A particle in a floor plan of 15 rectangles

· · A · · ·
· B C · · ·
D E F G H I
· J K L M ·
· · N O · ·

The columns are 2, 2, 1, 3, 2 and 2 wide, and the rows, from the top, 1, 3, 2, 1 and 2 high. Bound the lowest eigenvalue λ of the continuum −∇² in the lettered region, with ψ = 0 on its walls. Is the five-point finite-difference eigenvalue a bound here?

Bounds are rounded outwards (lower ones down, upper ones up). Gaps and percentages come from the printed bounds.

Enlarging the region lowers λ, so the enclosing 12×9 box gives λ ≥ π²(1/144 + 1/81) ≥ 0.1903. Rounding it into a disc of the same area 50 also lowers it (Faber–Krahn), so λ ≥ 2.4048²π/50 ≥ 0.3633. Along a wall-to-wall chord of length ℓ, the kinetic energy is at least π²/ℓ² per unit probability. Summed over the axis-parallel chords through a point, 1/ℓ² is 1/144 + 1/81 = 25/1296 in F; 1/81 + 1/64 = 145/5184 in K; 1/144 + 1/36 = 5/144 in E; 1/64 + 1/36 = 25/576 in J; 1/144 + 1/25 = 169/3600 in G; 1/64 + 1/25 = 89/1600 in L; and no less in A, B, C, D, H, I, M, N and O. So λ ≥ 25π²/1296 ≥ 0.1903.

The inscribed 4×5 rectangle FGKLNO gives λ ≤ 41π²/400 ≤ 1.012. A better trial state mixes the normalized ground states of three rectangles, each extended by zero: u₁ on FGKLNO (4×5, level 1.012), u₂ on EFGHJKLM (8×3, level 1.251) and u₃ on BCEFJK (3×6, level 1.371). Where they overlap, (∫uᵢuⱼ, ∫∇uᵢ·∇uⱼ) is (0.622, 0.342) for u₁u₂; (0.0286, −0.142) for u₁u₃; (0.251, 0.108) for u₂u₃. These are rounded to the safe side, and ψ = 10u₁ + 5u₂ + 4u₃ has ∫ψ² ≥ 215.528 and ∫|∇ψ|² ≤ 181.571, so λ ≤ 0.8425.

Hersch's method gives each shared edge its own number p, and adds p∫ψ² over that edge to the energy on one side and −p∫ψ² on the other, which changes nothing in total. Each rectangle then separates into intervals with these Robin coefficients at their ends (∞ at walls), and λ is at least the lowest rectangle's level. The table gives each interval's two coefficients and its ground state, with rounded constants and coordinates measured within the rectangle, and adds up the exact levels, each rounded down.

rectangle | x ends: ground state | y ends: ground state | level ≥
A | (∞, ∞): sin(πx) | (−3.04, ∞): sinh(3.03(1−y)) | 9.869 − 9.155 = 0.714
B | (∞, 0.35): sin(0.960x) | (−0.55, ∞): sinh(0.497(3−y)) | 0.921 − 0.247 = 0.674
C | (−0.35, ∞): sin(1.31(1−x)) | (−1.02, 3.04): sinh(1.02(3−y) + 0.35) | 1.715 − 1.036 = 0.679
D | (∞, −1.35): sinh(1.34x) | (∞, ∞): sin(πy/2) | −1.789 + 2.467 = 0.678
E | (1.35, −0.18): sin(0.433x + 0.31) | (0.6, 0.55): cos(0.693y − 0.71) | 0.187 + 0.479 = 0.666
F | (0.18, 0.09): cos(0.512x − 0.34) | (0.18, 1.02): sin(0.641(2−y) + 0.56) | 0.262 + 0.411 = 0.673
G | (−0.09, 0.53): sin(0.260(3−x) + 0.46) | (−0.02, ∞): sin(0.772(2−y)) | 0.067 + 0.596 = 0.663
H | (−0.53, 1.35): sinh(0.448(2−x) + 0.35) | (0.29, ∞): sin(0.936(2−y)) | −0.202 + 0.875 = 0.673
I | (−1.35, ∞): sinh(1.34(2−x)) | (∞, ∞): sin(πy/2) | −1.789 + 2.467 = 0.678
J | (∞, −0.76): sinh(0.658x) | (∞, −0.6): sin(1.05y) | −0.433 + 1.108 = 0.675
K | (0.76, −0.25): cos(0.522x − 0.97) | (0.8, −0.18): cos(0.627y − 0.91) | 0.272 + 0.392 = 0.664
L | (0.25, 1.11): sin(0.525(3−x) + 0.44) | (0.42, 0.02): cos(0.624y − 0.59) | 0.275 + 0.389 = 0.664
M | (−1.11, ∞): sinh(1.08(2−x)) | (∞, −0.29): sin(1.36y) | −1.169 + 1.851 = 0.682
N | (∞, −0.57): sin(1.09x) | (∞, −0.8): sinh(0.713y) | 1.184 − 0.508 = 0.676
O | (0.57, ∞): sin(0.742(3−x)) | (∞, −0.42): sin(0.341y) | 0.550 + 0.116 = 0.666

Hence λ ≥ 0.663, set by G. Subdividing tightens this. Each row below uses the optimal p on its grid for the lower bound, and Rayleigh–Ritz with piecewise biquadratic functions for the upper one. Graded parts grow as 1:3:5:… from both ends.

parts per side | numbers p | functions | lower | upper | gap/upper | time
1 | 19 | 39 | 0.667 | 0.741 | 10% | 6 ms
2 equal | 98 | 197 | 0.692 | 0.733 | 5.6% | 20 ms
4 equal | 436 | 873 | 0.710 | 0.729 | 2.6% | 40 ms
8 equal | 1832 | 3665 | 0.7195 | 0.7275 | 1.1% | 0.1 s
8 graded | 1832 | 3665 | 0.7226 | 0.7268 | 0.58% | 0.1 s
16 graded | 7504 | 15009 | 0.7254 | 0.7267 | 0.18% | 1.0 s

The certificate's 0.663 closes 82% of the gap between Faber–Krahn's 0.3633 and the upper bound 0.7267.

On a box, the five-point Laplacian always underestimates λ. On this region it gives, in floating point:

spacing | inner points | eigenvalue | verdict
1/2 | 159 | 0.7468 | too high
1/3 | 388 | 0.7395 | too high
1/4 | 717 | 0.7358 | too high
1/6 | 1675 | 0.7322 | too high
1/8 | 3033 | 0.7305 | too high
1/12 | 6949 | 0.7289 | too high
1/16 | 12465 | 0.7282 | too high

So it is not a lower bound here.